Relaxation rate of a birth–death process with mate-limited reproduction

A count n = 0, 1, 2, … rises by one at rate b(n) = 2(n + 1) + 0.25n²/(n + 5) (stimulated and spontaneous emission + mate-limited reproduction) and falls by one at rate d(n) = 4n + 0.25n(n − 1) (decay + pairwise competition). Bound the generator's gap Δ, with no cut-off on n.

Bounds are rounded outwards (lower ones down, upper ones up), and the constant B in Hardy's inequality is rounded up. Percentages come from the printed bounds.

For any observable f, the differences f(n+1) − f(n) decay under a tridiagonal matrix whose row n is −d(n), a(n) = b(n) + d(n+1), −b(n+1). Constants drop out, so its lowest level is Δ. A positive trial vector with successive ratios v(n) gives Chen's Barta-type bound Δ ≥ inf κ(n), κ = a(n) − d(n)/v(n−1) − b(n+1)v(n).
With v = 1, κ = (2n³ + 29n² + 137n + 235)/[4(n + 5)(n + 6)], and runs 47/24, 2.40, 2.86, 3.34, 275/72, 379/88, …. Its least value is at n = 0, so Δ ≥ 47/24.

From π(n+1)/π(n) = b(n)/d(n+1), the equilibrium π runs 0.5194, 0.2597, 0.1235, 0.0562, 0.0245, 0.0102, 0.0041, …, with median 0. Hardy's inequality gives Δ ≥ 1/(4B), where B is the largest product of a tail's probability and the resistance Σ1/(πb) between it and the median. From the unrounded π, the largest is 0.4806 × 0.9627 for n ≥ 1. So Δ ≥ 1/(4 × 0.463) ≥ 0.539.

To force κ ≥ x, take p(n) = b(n+1)v(n) from the pivots p(n) = a(n) − x − b(n)d(n)/p(n−1):
n | b | d | a | p at x = 2.56, rounded down | at 2.57, up
0 | 2 | 0 | 6 | 3.44 | 3.43
1 | 97/24 | 4 | 301/24 | 5.282 | 5.259
2 | 43/7 | 8.5 | 275/14 | 7.197 | 7.145
3 | 8.28125 | 13.5 | 27.28125 | 9.187 | 9.065
4 | 94/9 | 19 | 319/9 | 11.28 | 10.99
5 | 12.625 | 25 | 44.125 | 13.58 | 12.84
6 | 163/11 | 31.5 | 1173/22 | 16.38 | 14.4
7 | 817/48 | 38.5 | 3025/48 | 20.45 | 14.95
8 | 250/13 | 46 | 952/13 | – | 11.49
9 | 1201/56 | 54 | 4701/56 | – | −19.41
As p(7) ≥ b(8), continue with v = 1. Then κ(8 + j) − 2.56 ≥ (50j³ + 1669j² + 17713j + 58683)/[100(j + 13)(j + 14)] ≥ 0, so Δ ≥ 2.56. The pivot −19.41 shows that a finite block has a level at or below 2.57, so Δ ≤ 2.57.

The same two tests, with x optimized:
pivots kept | tail v | Δ ≥ | Δ ≤ | width over the best upper bound | seconds
2 | 1 | 2.17 | 4.09 | 75% | 0.1
4 | 1 | 2.44 | 2.95 | 20% | 0.1
6 | 1 | 2.542 | 2.652 | 4.3% | 0.1
9 | 1 | 2.5649 | 2.5723 | 0.29% | 0.1
11 | 1 | 2.56599 | 2.56692 | 0.036% | 0.1
13 | 1 | 2.56611 | 2.56621 | 0.0039% | 0.1
15 | 1 | 2.56612 | 2.56614 | <0.001% | 0.1

So 2.56612 ≤ Δ ≤ 2.56614, a width of under 0.001% of the upper bound. Hardy reaches 21% of that bound, and v = 1 reaches 76%. The test function n has ⟨b⟩/Var n ≈ 3.80/1.44, about 1.03 times that bound (uncertified).